Envelope bounds from Coulomb and oscillator tangents

(a) A particle in four dimensions has H = −∇² + V with V = (1/2) ln r − 1/(2√(r² + 16)) (ħ²/2m = 1). E(n, ℓ) is the level with n radial nodes and angular momentum ℓ. Enclose E(0, 0), E(0, 1) and E(1, 0).
(b) As in (a), with V = 4 ln r − 1/(2√(r² + 16)).
(c) As in (a), with V = 8 ln r − 1/(2√(r² + 16)).

Bounds are rounded outwards (lower ones down, upper ones up). Percentage gaps come from the rounded numbers as printed.

(a) Here V′ = 1/(2r) + r/(2(r² + 16)^(3/2)), and
  (r²V′)′ = 24r²/(r² + 16)^(5/2) + 1/2 ≥ 0
  (V′/r)′ = −3r/(2(r² + 16)^(5/2)) − 1/r³ ≤ 0
So V is convex in −1/r and concave in r². It lies above each tangent A − Z/r, with levels A − Z²/(2n + 2ℓ + 3)², and below each tangent B + ω²r², with levels B + ω(4n + 2ℓ + 4).

E(0, 0). The best Coulomb contact solves r³V′ = 9/2, near r = 2.90. At r = 3, Z = r²V′ = 201/125 and A = V + rV′ = 109/250 + (1/2) ln 3, so E ≥ 109/250 + (1/2) ln 3 − (67/125)² > 0.698. For the oscillator r³V′ = 8 near 3.84. At r = 4, ω² = V′/(2r) = 1/64 + √2/1024 and B = V − rV′/2 = −1/4 − 5√2/64 + (1/2) ln 4, so E ≤ −1/4 − 5√2/64 + (1/2) ln 4 + 4√(1/64 + √2/1024) < 0.855.

E(0, 1). The best Coulomb contact solves r³V′ = 25/2, near r = 4.78. At r = 5, Z = r²V′ = 5/2 + 125√41/3362 and A = V + rV′ = 1/2 − 8√41/1681 + (1/2) ln 5, so E ≥ 1/2 − 8√41/1681 + (1/2) ln 5 − (1/2 + 25√41/3362)² > 0.974. For the oscillator r³V′ = 18 near 5.73. At r = 6, ω² = V′/(2r) = 1/144 + √13/5408 and B = V − rV′/2 = −1/4 − 35√13/1352 + (1/2) ln 6, so E ≤ −1/4 − 35√13/1352 + (1/2) ln 6 + 6√(1/144 + √13/5408) < 1.076.

E(1, 0). The best Coulomb contact solves r³V′ = 25/2, near r = 4.78. At r = 5, Z = r²V′ = 5/2 + 125√41/3362 and A = V + rV′ = 1/2 − 8√41/1681 + (1/2) ln 5, so E ≥ 1/2 − 8√41/1681 + (1/2) ln 5 − (1/2 + 25√41/3362)² > 0.974. For the oscillator r³V′ = 32 near 7.66. At r = 8, ω² = V′/(2r) = 1/256 + √5/6400 and B = V − rV′/2 = −1/4 − 7√5/200 + (1/2) ln 8, so E ≤ −1/4 − 7√5/200 + (1/2) ln 8 + 8√(1/256 + √5/6400) < 1.234.

The bounds, and their gap as a share of the state's kinetic energy, are
level | lower | upper | numerical (uncertified) | kinetic energy (uncertified) | gap
E(0, 0) | 0.698 | 0.855 | 0.7735 | 0.268 | 59%
E(0, 1) | 0.974 | 1.076 | 1.0207 | 0.272 | 38%
E(1, 0) | 0.974 | 1.234 | 1.1123 | 0.270 | 96%

(b) Here V′ = 4/r + r/(2(r² + 16)^(3/2)), and
  (r²V′)′ = 24r²/(r² + 16)^(5/2) + 4 ≥ 0
  (V′/r)′ = −3r/(2(r² + 16)^(5/2)) − 8/r³ ≤ 0
So V is convex in −1/r and concave in r².

E(0, 0). The best Coulomb contact solves r³V′ = 9/2, near r = 1.06. At r = 1, Z = r²V′ = 4 + √17/578 and A = V + rV′ = 4 − 8√17/289, so E ≥ 4 − 8√17/289 − (4/3 + √17/1734)² > 2.10. For the oscillator r³V′ = 8 near 1.41. At r = 3/2, ω² = V′/(2r) = 8/9 + 2√73/5329 and B = V − rV′/2 = −2 − 155√73/10658 + 4 ln(3/2), so E ≤ −2 − 155√73/10658 + 4 ln(3/2) + 4√(8/9 + 2√73/5329) < 3.28.

E(0, 1). The best Coulomb contact solves r³V′ = 25/2, near r = 1.76. At r = 5/3, Z = r²V′ = 88255/13182 and A = V + rV′ = 8572/2197 + 4 ln(5/3), so E ≥ 8572/2197 + 4 ln(5/3) − (17651/13182)² > 4.15. For the oscillator r³V′ = 18 near 2.11. At r = 2, ω² = V′/(2r) = 1/2 + √5/800 and B = V − rV′/2 = −2 − 11√5/200 + 4 ln 2, so E ≤ −2 − 11√5/200 + 4 ln 2 + 6√(1/2 + √5/800) < 4.91.

E(1, 0). The best Coulomb contact solves r³V′ = 25/2, near r = 1.76. At r = 5/3, Z = r²V′ = 88255/13182 and A = V + rV′ = 8572/2197 + 4 ln(5/3), so E ≥ 8572/2197 + 4 ln(5/3) − (17651/13182)² > 4.15. For the oscillator r³V′ = 32 near 2.82. At r = 3, ω² = V′/(2r) = 1009/4500 and B = V − rV′/2 = 4 ln 3 − 1059/500, so E ≤ 4 ln 3 − 1059/500 + 8√(1009/4500) < 6.07.

The bounds, and their gap as a share of the state's kinetic energy, are
level | lower | upper | numerical (uncertified) | kinetic energy (uncertified) | gap
E(0, 0) | 2.10 | 3.28 | 2.654 | 2.01 | 59%
E(0, 1) | 4.15 | 4.91 | 4.494 | 2.01 | 38%
E(1, 0) | 4.15 | 6.07 | 5.161 | 2.01 | 96%

(c) Here V′ = 8/r + r/(2(r² + 16)^(3/2)), and
  (r²V′)′ = 24r²/(r² + 16)^(5/2) + 8 ≥ 0
  (V′/r)′ = −3r/(2(r² + 16)^(5/2)) − 16/r³ ≤ 0
So V is convex in −1/r and concave in r².

E(0, 0). The best Coulomb contact solves r³V′ = 9/2, near r = 0.750. At r = 3/4, Z = r²V′ = 6 + 27√265/140450 and A = V + rV′ = 8 − 512√265/70225 + 8 ln(3/4), so E ≥ 8 − 512√265/70225 + 8 ln(3/4) − (2 + 9√265/140450)² > 1.57. For the oscillator r³V′ = 8 near 1.00. At r = 1, ω² = V′/(2r) = 4 + √17/1156 and B = V − rV′/2 = −4 − 35√17/1156, so E ≤ −4 − 35√17/1156 + 4√(4 + √17/1156) < 3.88.

E(0, 1). The best Coulomb contact solves r³V′ = 25/2, near r = 1.25. At r = 4/3, Z = r²V′ = 32/3 + √10/200 and A = V + rV′ = 8 − 27√10/800 + 8 ln(4/3), so E ≥ 8 − 27√10/800 + 8 ln(4/3) − (32/15 + √10/1000)² > 5.63. For the oscillator r³V′ = 18 near 1.50. At r = 3/2, ω² = V′/(2r) = 16/9 + 2√73/5329 and B = V − rV′/2 = −4 − 155√73/10658 + 8 ln(3/2), so E ≤ −4 − 155√73/10658 + 8 ln(3/2) + 6√(16/9 + 2√73/5329) < 7.13.

E(1, 0). The best Coulomb contact solves r³V′ = 25/2, near r = 1.25. At r = 4/3, Z = r²V′ = 32/3 + √10/200 and A = V + rV′ = 8 − 27√10/800 + 8 ln(4/3), so E ≥ 8 − 27√10/800 + 8 ln(4/3) − (32/15 + √10/1000)² > 5.63. For the oscillator r³V′ = 32 near 2.00. At r = 2, ω² = V′/(2r) = 1 + √5/800 and B = V − rV′/2 = −4 − 11√5/200 + 8 ln 2, so E ≤ −4 − 11√5/200 + 8 ln 2 + 8√(1 + √5/800) < 9.44.

The bounds, and their gap as a share of the state's kinetic energy, are
level | lower | upper | numerical (uncertified) | kinetic energy (uncertified) | gap
E(0, 0) | 1.57 | 3.88 | 2.651 | 4.00 | 58%
E(0, 1) | 5.63 | 7.13 | 6.320 | 4.01 | 37%
E(1, 0) | 5.63 | 9.44 | 7.645 | 4.01 | 95%